The monomer–dimer gas on a three-dimensional net with coordination 2, 3, 4 and 5

The infinite net has sites A, B, C and D in each cell (r₁,r₂,r₃). The bonds are A–B, A–B(1,0,0), A–D, A–D(0,0,−1), B–C(0,−1,0), C–D, D–D(0,0,1) and their translates, where a bare letter means cell 0. Dimers cover bonds, no two sharing a site, with activity z = 2. Bound the pressure p = lim (ln Z)/N per site.

Bounds are rounded outwards (lower ones down, upper ones up). Gaps and percentages come from the printed numbers.

By Heilmann–Lieb the matching polynomial's roots are real, with squares x ≤ 4(5 − 1) = 16. So p is the mean of g(x) = ½ ln(1 + 2x), whose derivatives alternate in sign. By Godsil, ⟨xᵏ⟩ counts closed walks of length 2k on the tree of self-avoiding paths.

From A, the paths of 1, 2, … steps number 4, 12, 30, 82, 208, and the closed walks of 2, 4, … steps 4, 4² + 2×2 + 2×4 = 28, 4³ + 2×4×12 + 2×2² + 2×4² + 30 = 230, then 2060 and 19454.
From B, the paths of 1, 2, … steps number 3, 7, 24, 66, 170, and the closed walks of 2, 4, … steps 3, 3² + 2×3 + 1 = 16, 3³ + 2×3×7 + 2×3² + 1² + 24 = 112, then 914 and 8172.
From C, the paths of 1, 2, … steps number 2, 6, 20, 54, 130, and the closed walks of 2, 4, … steps 2, 2² + 2 + 4 = 10, 2³ + 2×2×6 + 2² + 4² + 20 = 72, then 614 and 5688.
From D, the paths of 1, 2, … steps number 5, 15, 36, 84, 220, and the closed walks of 2, 4, … steps 5, 5² + 2×3 + 1 + 2×4 = 40, 5³ + 2×5×15 + 2×3² + 1² + 2×4² + 36 = 362, then 3458 and 34060.
With one ring of 3 bonds per cell, the mean first departs from that on the tree of all non-reversing paths at k = 3: 391/2 − 6×1/4 = 194.

For k = 0, 1, …, the moments mₖ = ⟨xᵏ⟩ begin 1, 7/2, 47/2, 194, 3523/2, 33687/2, 166234, 1675618. The means of (16 − x)xᵏ begin 25/2, 65/2, 182, 2685/2, 22681/2, 103262.

A Gauss, Radau or Lobatto rule replaces the spectrum by a few weighted nodes with the same moments up to order K, fixing none, one or both ends of x's range as nodes. The others are the roots of a polynomial that is orthogonal under the weight which vanishes at those ends. The rule integrates a Hermite interpolant of g, whose remainder has one sign, so rules with a node at 0 give lower bounds and the others upper bounds.
K = 1: Lobatto gives (25/32) g(0) + (7/32) g(16), so p ≥ 0.382.
   Gauss gives g(7/2), so p ≤ 1.040.
K = 2: Radau gives (45/94) g(0) + (49/94) g(47/7), so p ≥ 0.695.
   Radau gives (125/134) g(13/5) + (9/134) g(16) ≈ 0.8510 + 0.1174, so p ≤ 0.969.
K = 3: Lobatto gives (375/896) g(0) + (125/224) g(28/5) + (3/128) g(16) ≈ 0 + 0.6979 + 0.0410, so p ≥ 0.738.
   Gauss, from the roots of 15x² − 149x + 169, gives 0.7003 g(1.306) + 0.2997 g(8.627) ≈ 0.450 + 0.435, so p ≤ 0.885.
K = 4: Radau, from the roots of 507x² − 6425x + 15037, gives 0.2969 g(0) + 0.4990 g(3.097) + 0.2041 g(9.575) ≈ 0 + 0.492 + 0.306, so p ≥ 0.798.
   Radau, from the roots of 4875x² − 43465x + 42029, gives 0.6520 g(1.104) + 0.3405 g(7.812) + 0.007508 g(16) ≈ 0.380 + 0.479 + 0.013, so p ≤ 0.872.
K = 5: Lobatto, from the roots of 42029x² − 496925x + 1046659, gives 0.2736 g(0) + 0.4909 g(2.742) + 0.2332 g(9.081) + 0.002257 g(16) ≈ 0 + 0.459 + 0.344 + 0.004, so p ≥ 0.807.
   Gauss, from the roots of 4464x³ − 68925x² + 255119x − 139195, gives 0.5031 g(0.6574) + 0.34222 g(4.7080) + 0.15465 g(10.075) ≈ 0.2111 + 0.4010 + 0.2360, so p ≤ 0.849.
K = 6: Radau, from the roots of 19885x³ − 364118x² + 1859910x − 2313263, gives 0.2173 g(0) + 0.4225 g(1.840) + 0.2370 g(6.091) + 0.12322 g(10.380) ≈ 0 + 0.3260 + 0.3056 + 0.1898, so p ≥ 0.821.
   Radau, from the roots of 4582453x³ − 66911350x² + 227628518x − 109760343, gives 0.47138 g(0.5758) + 0.35198 g(4.259) + 0.17596 g(9.767) + 0.00068023 g(16) ≈ 0.181 + 0.397 + 0.266 + 0.001, so p ≤ 0.845.

Gaps are relative to the last row's midpoint, p ≈ 0.831, and some odd K are skipped.
K | p ≥ | p ≤ | gap/p
6 | 0.821 | 0.845 | 2.9%
7 | 0.823 | 0.837 | 1.7%
8 | 0.8276 | 0.8356 | 0.96%
10 | 0.8297 | 0.8326 | 0.35%
12 | 0.8304 | 0.8316 | 0.14%
14 | 0.83077 | 0.83117 | 0.048%
15 | 0.83080 | 0.83105 | 0.030%
These rules and 15 exact moments took 1 s. The Mayer series begins 7/2 − 47/2 + 776/3 − 3523 ≈ −3284, with growing terms. At K = 8, knowing only x ≤ 32 gives p ≤ 0.8363, and having no ceiling p ≤ 0.8369, which multiply the gap by 1.1 and 1.2.

The covered share of the sites is ρ = ⟨zx/(1 + zx)⟩. Its derivatives in x alternate too, and the rules without the top node are Padé approximants. These are the first few.
ρ ≤ 7z/(2 + 7z) = 0.8750
ρ ≥ 49z/(14 + 94z) ≥ 0.4851
ρ ≤ (105z + 338z²)/(30 + 298z + 338z²) ≤ 0.7897
ρ ≥ (3549z + 21146z²)/(1014 + 12850z + 30074z²) ≥ 0.6236
ρ ≤ (31248z + 272667z² + 278390z³)/(8928 + 137850z + 510238z² + 278390z³) ≤ 0.7425
K = 15 gives 0.6976 ≤ ρ ≤ 0.6993. The Bethe approximation, which ignores rings, gives p ≈ 0.83201, and that lies 0.12% of p above the upper bound.